Gap between bands −2 and −1 in the continuum model of graphene twisted by 2°

Write wave vectors in the basis of two unit moiré reciprocal vectors, the second 60° anticlockwise of the first, so that G has integer entries and K = (1/3, 1/3). In one valley and in meV, layer 1 has 600 σ·p with p = k + G + K, and layer 2 has 600 σ·p with p = k + G − K. Tunnelling from 2 to 1 is T = Σ (70 + 110 σ·n) exp(iq·r), over q = (−1/3, −1/3), (2/3, −1/3), (−1/3, 2/3), where n is q's direction turned anticlockwise by 90°. Number the bands in order as …, −1, 1, …, continuing from the bare cones. Bound Δ = min E₋₁(k) − max E₋₂(k).

Bounds, including those on ‖W‖ and |k| below, are rounded outwards (lower ones down, upper ones up). Percentages and bounds on Δ come from the printed numbers.

T is 70 times one sum of three phases on its diagonal, and 110 times two others off it, and the three sums' squared sizes add up to 9. So W, which is all of H but the kinetic term, has ‖W‖ ≤ 3√(70² + 110²) ≤ 392.

H has no lowest level, so a truncated matrix A gives no bound by itself. In the window |E| < 340, and for |k| ≤ 0.578, an omitted wave keeps a margin d = 600(|G ± K| − 0.578) − 392 − 340. If every d is positive, the omitted block of H − E has an inverse between ±1/d, even while W is being switched on. So by the Schur complement, with N states kept, bands −2 and −1 lie between levels N/2 − 1 and N/2 of A − R and the same levels of A + R, where R = Σ W|p⟩⟨p|W/d over the omitted states. A bound counts only if it falls inside the window. Where a coarse search puts the edges:

states | least d | E₋₂ at (1/6, 0), in A | certified | E₋₁ at Γ, in A | certified
24 | 600(√(7/3) − 0.578) − 732 ≈ −162 | −181.03 | no bound | −138.07 | no bound
48 | 600(√(13/3) − 0.578) − 732 ≈ 170 | −180.50 | [−180.93, −179.98] | −137.60 | [−138.03, −137.09]
108 | 600(√(25/3) − 0.578) − 732 ≈ 653 | −180.489 | [−180.490, −180.488] | −137.592 | [−137.593, −137.591]

In A, E₋₂ is too low with 24 or 48 states, and E₋₁ is too low with 24 or 48 states. Threefold rotations leave 1/3 of the zone, a polygon with corners Γ = (0, 0), M′ = (1/2, −1/2), M = (0, 1/2), K′ = (2/3, −1/3) and K = (1/3, 1/3).

k | bare cones | E₋₂ | E₋₁
Γ | −346, −346 | [−198.7, −198.6] | [−137.6, −137.5]
M′ | −173, −173 | [−237.5, −237.4] | [−58.7, −58.6]
K | −346, 0 | [−289.0, −288.8] | [−0.1, 0.1]
K′ | −346, 0 | [−289.0, −288.8] | [−0.1, 0.1]

A is affine in k. On a triangle, the top Ritz value of A + R in the centre's states up to band −2 is convex, and so greatest at a corner. Six triangles give E₋₂ ≤ −143.6:

corners | top Ritz value there
Γ, M, (1/6, 1/6) | −149.7, −220.1, −214.6
Γ, (1/3, −1/6), K | −150.0, −143.6, −238.0
Γ, M′, (1/3, −1/6) | −149.7, −220.1, −214.6
(1/6, 1/6), M, K | −213.2, −220.5, −275.6
(1/3, −1/6), M′, K′ | −213.2, −220.5, −275.6
(1/3, −1/6), K′, K | −181.3, −261.6, −180.6

For E₋₁, add to A − R a large multiple of the projector on the centre's states up to band −2. By its rank, the least eigenvalue is still at most the level that bounds E₋₁. That is concave, and so least at a corner. Six triangles give E₋₁ ≥ −170.7:

corners | least eigenvalue there
Γ, M, (1/6, 1/6) | −170.7, −74.2, −78.6
Γ, (1/3, −1/6), K | −169.6, −139.5, −72.8
Γ, M′, (1/3, −1/6) | −170.7, −74.2, −78.6
(1/6, 1/6), M, K | −79.0, −76.0, −17.1
(1/3, −1/6), M′, K′ | −79.0, −76.0, −17.1
(1/3, −1/6), K′, K | −94.8, −45.2, −123.8

Conversely, E₋₂ ≥ −180.180 at (3/16, 0), found by the bisection below, and E₋₁ ≤ −137.591 at Γ, so Δ ≤ 42.589. The slack is the distance to that, as a share of its size. Now bisect the worst cell repeatedly, each half keeping its parent's bound if that is better.

triangles | max E₋₂ ≤ | min E₋₁ ≥ | Δ ≥ | slack | time
6 + 6 | −143.6 | −170.7 | −27.1 | 164% | 0.2 s
24 + 24 | −175.1 | −142.1 | 33.0 | 23% | 1.0 s
100 + 100 | −180.131 | −137.593 | 42.538 | 0.12% | 4.5 s

So 42.538 ≤ Δ ≤ 42.589 meV. Discarding the cells whose bounds rule them out puts the maximum within 0.037 of (3/16, 0) and the minimum within 0.0023 of Γ, up to symmetry, so the gap is indirect.